CN¹²⁺ at a bond length of 1.5, 5gσ state: a lower bound for an excited state, by cutting at its nodes

An electron moves around two fixed nuclei on the z axis: A, of charge 7, at z = −0.75, and B, of charge 6, at z = 0.75. Its distances are a from A and b from B. In atomic units, without the constant Coulomb energy between A and B,
  H = −∇²/2 + V, with V = −7/a − 6/b.
Use the prolate spheroidal coordinates λ = 2(a + b)/3 and μ = 2(a − b)/3, and let p = λ² − μ², so that λ ≥ 1, −1 ≤ μ ≤ 1 and V = 4μ/(3p) − 52λ/(3p). The eigenfunctions with angular momentum 0 about the axis can be taken to be a function of λ times a function of μ. E is the energy of the one with no nodes in λ and four nodes in μ, named here by its united-atom limit. Numerically, E ≈ −3.90781 (computed). The task is to prove E ≥ −3.912 without a basis set.

On functions of λ and μ, 1.125p(H + 3.912) acts as the sum of
  L = −(λ² − 1)∂²/∂λ² − 2λ∂/∂λ + 4.401λ² − 19.5λ and
  M = −(1 − μ²)∂²/∂μ² + 2μ∂/∂μ + 1.5μ − 4.401μ².
Let F be L's eigenvalue with no nodes, and G be M's with four nodes. If −3.912 is replaced by a higher energy, F + G falls, because p > 0, and it vanishes at E. So the claim is that F + G ≥ 0. Numerically F ≈ −17.8015 and G ≈ 17.8183, so the two lower bounds can afford to lose 0.0168 between them.

To bound an eigenvalue with n nodes, cut the range at any n points. Vanishing there is n conditions, so by the min–max principle the eigenvalue is at least the lowest of the pieces' own lowest eigenvalues, for functions that vanish at the cuts. Nothing is lost if the cuts are at the true nodes. By Barta's inequality, a piece's lowest eigenvalue is at least the infimum of w = Lφ/φ, or Mφ/φ, for any smooth φ that is positive inside it. Take φ to be exp(−S) times a factor that vanishes at the cuts, with separate coefficients in S on each piece. Each round works on one variable, and first tries moving its cuts, if any are free to move. If there are none, or that wins back too little of the loss, it adds a term instead. The terms to try are drawn at random from a short list, with some constants sized from the computed mean of λ. They are judged by the total over the pieces, since moving the cuts can share out a gain. Optimized values are only computed. The losses come from the printed numbers, as does the final percentage, which is rounded up.

λ needs no cut.
On λ ≥ 1, with φ = exp(−αλ),
  w = −α²(λ² − 1) + (2α − 19.5)λ + 4.401λ².
The best choice is α ≈ 0.555, for which inf w ≈ −20.35.

First cut μ at the nodes of the united atom's spherical harmonic, μ = −0.86, −0.34, 0.34 and 0.86.
On −1 ≤ μ ≤ −0.86, with φ = (−0.86 − μ) exp(−αμ),
  w = −α²(1 − μ²) + (1.5 − 2α)μ − 4.401μ² − 2α(1 − μ²)/(−0.86 − μ) − 2μ/(−0.86 − μ).
The best choice is α ≈ 2.94, for which inf w ≈ 14.1.
On −0.86 ≤ μ ≤ −0.34, with φ = (0.86 + μ)(−0.34 − μ) exp(−αμ),
  w = −α²(1 − μ²) + (1.5 − 2α)μ − 4.401μ² − (−2 + 2.4μ + 6μ²)/((0.86 + μ)(−0.34 − μ)) + 2α(1 − μ²)(−1.2 − 2μ)/((0.86 + μ)(−0.34 − μ)).
The best choice is α ≈ 1.78, for which inf w ≈ 16.5.
On −0.34 ≤ μ ≤ 0.34, with φ = (0.34 + μ)(0.34 − μ) exp(−αμ),
  w = −α²(1 − μ²) + (1.5 − 2α)μ − 4.401μ² − (6μ² − 2)/((0.34 + μ)(0.34 − μ)) − 4αμ(1 − μ²)/((0.34 + μ)(0.34 − μ)).
The best choice is α ≈ 0.032, for which inf w ≈ 17.3.
On 0.34 ≤ μ ≤ 0.86, with φ = (0.86 − μ)(μ − 0.34) exp(−αμ),
  w = −α²(1 − μ²) + (1.5 − 2α)μ − 4.401μ² − (−2 − 2.4μ + 6μ²)/((0.86 − μ)(μ − 0.34)) + 2α(1 − μ²)(1.2 − 2μ)/((0.86 − μ)(μ − 0.34)).
The best choice is α ≈ −1.71, for which inf w ≈ 18.4.
On 0.86 ≤ μ ≤ 1, with φ = (μ − 0.86) exp(−αμ),
  w = −α²(1 − μ²) + (1.5 − 2α)μ − 4.401μ² + 2α(1 − μ²)/(μ − 0.86) + 2μ/(μ − 0.86).
The best choice is α ≈ −2.89, for which inf w ≈ 16.9.

Round 1. The bounds lose 2.5 on F and 3.7 on G, so work on G. The lowest piece is −1 ≤ μ ≤ −0.86. A piece's level rises as it shrinks, so adjust the cuts numerically, towards equal bounds. Rounded, the new cuts are at μ = −0.877, −0.378, 0.309 and 0.86, and inf w on the pieces is 16.84, 16.90, 16.87, 16.85 and 16.95.

Round 2. The bounds lose 2.5 on F and 0.98 on G, so work on F. The best S is about 0.6λ, for which w is −14.9, −17.3, −20.1, −14.2 and 48.8 at λ = 1.1, 1.4, 2, 3.5 and 6.4. Try another term in S:
  term | inf w
  ln(1 + λ) | −18.55
  1/λ | −18.41
  λ³ | not tried, as it would send w to −∞ for large λ
Keep 1/λ, so that S = αλ + β/λ.

Round 3. The bounds lose 0.61 on F and 0.98 on G, so work on G. An attempt to move the cuts gains little. The piece whose bound is furthest below its own computed level is −0.378 ≤ μ ≤ 0.309, where the best S is about 0.1μ, for which w is 58.30, 19.51, 16.87, 19.59 and 40.09 at μ = −0.34, −0.19, −0.03, 0.12 and 0.25. Try another term in S:
  term | inf w on each piece
  1/(2 + μ) | 17.03, 17.26, 19.08, 17.41, 17.14
  μ² | 17.04, 17.42, 19.23, 17.31, 17.13
  μ³ | 17.04, 17.31, 17.24, 17.20, 17.13
  ln(2 − μ) | 17.05, 17.47, 19.08, 17.20, 17.12
Keep μ², which has the highest total, so that S = αμ + βμ².

Round 4. The bounds lose 0.61 on F and 0.78 on G, so work on G. The lowest piece is −1 ≤ μ ≤ −0.877. A piece's level rises as it shrinks, so adjust the cuts numerically, towards equal bounds. Rounded, the new cuts are at μ = −0.8803, −0.3901, 0.3238 and 0.8637, and inf w on the pieces is 17.685, 17.697, 17.687, 17.691 and 17.688.

Round 5. The bounds lose 0.61 on F and 0.13 on G, so work on F. The best S is about 1.095λ + 2.75/λ, for which w is −18.14, −17.70, −18.20, −15.33 and 27.24 at λ = 1.1, 1.4, 2, 3.5 and 6.4. Try another term in S:
  term | inf w
  1/(3 + λ) | −17.8064
  1/(1 + λ) | −17.8705
  ln(3 + λ) | −18.0000
Keep 1/(3 + λ), so that S = αλ + β/λ + γ/(3 + λ).

Round 6. The bounds lose 0.0049 on F and 0.13 on G, so work on G. An attempt to move the cuts gains little. The piece whose bound is furthest below its own computed level is 0.3238 ≤ μ ≤ 0.8637, where the best S is about −2.239μ + 0.4μ², for which w is 29.91, 18.03, 17.70, 17.87 and 17.94 at μ = 0.35, 0.47, 0.59, 0.71 and 0.82. Try another term in S:
  term | inf w on each piece
  1/(2 − μ) | 17.700, 17.857, 17.688, 17.852, 17.703
  ln(1 + μ²) | 17.700, 17.858, 17.830, 17.878, 17.704
  ln(2 + μ) | 17.699, 17.839, 17.701, 17.876, 17.703
Keep ln(1 + μ²), which has the highest total, so that S = αμ + βμ² + γ ln(1 + μ²).

Round 7. The bounds lose 0.0049 on F and 0.12 on G, so work on G. The lowest piece is −1 ≤ μ ≤ −0.8803. A piece's level rises as it shrinks, so adjust the cuts numerically, towards equal bounds. Rounded, the new cuts are at μ = −0.88084, −0.39045, 0.32384 and 0.86437, and inf w on the pieces is 17.8087, 17.8072, 17.8082, 17.8083 and 17.8076.

Round 8. The bounds lose 0.0049 on F and 0.011 on G, so work on G. An attempt to move the cuts gains little. The piece whose bound is furthest below its own computed level is −0.39045 ≤ μ ≤ 0.32384, where the best S is about 0.17162μ + 2.943μ² − 1.84 ln(1 + μ²), for which w is 18.751, 17.832, 17.819, 17.811 and 18.225 at μ = −0.35, −0.2, −0.03, 0.12 and 0.27. Try another term in S:
  term | inf w on each piece
  1/(2 − μ) | 17.8090, 17.8083, 17.8178, 17.8124, 17.8079
  μ⁶ | 17.8090, 17.8104, 17.8224, 17.8125, 17.8079
  μ³ | 17.8090, 17.8107, 17.8178, 17.8128, 17.8079
  μ⁴ | 17.8090, 17.8108, 17.8221, 17.8131, 17.8079
  1/(2 + μ) | 17.8090, 17.8103, 17.8175, 17.8112, 17.8079
Keep μ⁴, which has the highest total, so that S = αμ + βμ² + γ ln(1 + μ²) + δμ⁴.

Round 9. The bounds lose 0.0049 on F and 0.010 on G, so work on G. The lowest piece is 0.86437 ≤ μ ≤ 1. A piece's level rises as it shrinks, so adjust the cuts numerically, towards equal bounds. Rounded, the new cuts are at μ = −0.88086, −0.39054, 0.32392 and 0.8644, and inf w on the pieces is 17.8130, 17.8139, 17.8129, 17.8141 and 17.8126.

The bounds are now about −17.8064 and 17.8126, whose sum is safely positive. So it is enough to prove F ≥ −17.81 and G ≥ 17.81. On each piece, try subsets of the terms, and keep the fewest that leave room for rounding. Round their coefficients one at a time, optimizing the rest again. With these rounded coefficients, each piece's inequality is one for a polynomial on an interval, and is proved by Bernstein subdivision:
  λ ≥ 1: φ = exp(−S) with S = 1.866λ + 1.55/λ + 25.9/(3 + λ) gives w ≥ −17.81
  −1 ≤ μ ≤ −0.88086: φ = (−0.88086 − μ) exp(−S) with S = 20.531μ + 16 ln(1 + μ²) + 0.267μ⁴ gives w ≥ 17.81
  −0.88086 ≤ μ ≤ −0.39054: φ = (0.88086 + μ)(−0.39054 − μ) exp(−S) with S = 3.5162μ + 1.5 ln(1 + μ²) + 0.05μ⁴ gives w ≥ 17.81
  −0.39054 ≤ μ ≤ 0.32392: φ = (0.39054 + μ)(0.32392 − μ) exp(−S) with S = 0.1684μ − 2.353μ² + 3.46 ln(1 + μ²) + 2.5μ⁴ gives w ≥ 17.81
  0.32392 ≤ μ ≤ 0.8644: φ = (0.8644 − μ)(μ − 0.32392) exp(−S) with S = −2.944μ + 1.28 ln(1 + μ²) + 0.042μ⁴ gives w ≥ 17.81
  0.8644 ≤ μ ≤ 1: φ = (μ − 0.8644) exp(−S) with S = −15.85μ + 12 ln(1 + μ²) + 0.217μ⁴ gives w ≥ 17.81
Hence F + G ≥ 0, and E ≥ −3.912, which is within 0.11% of the computed E.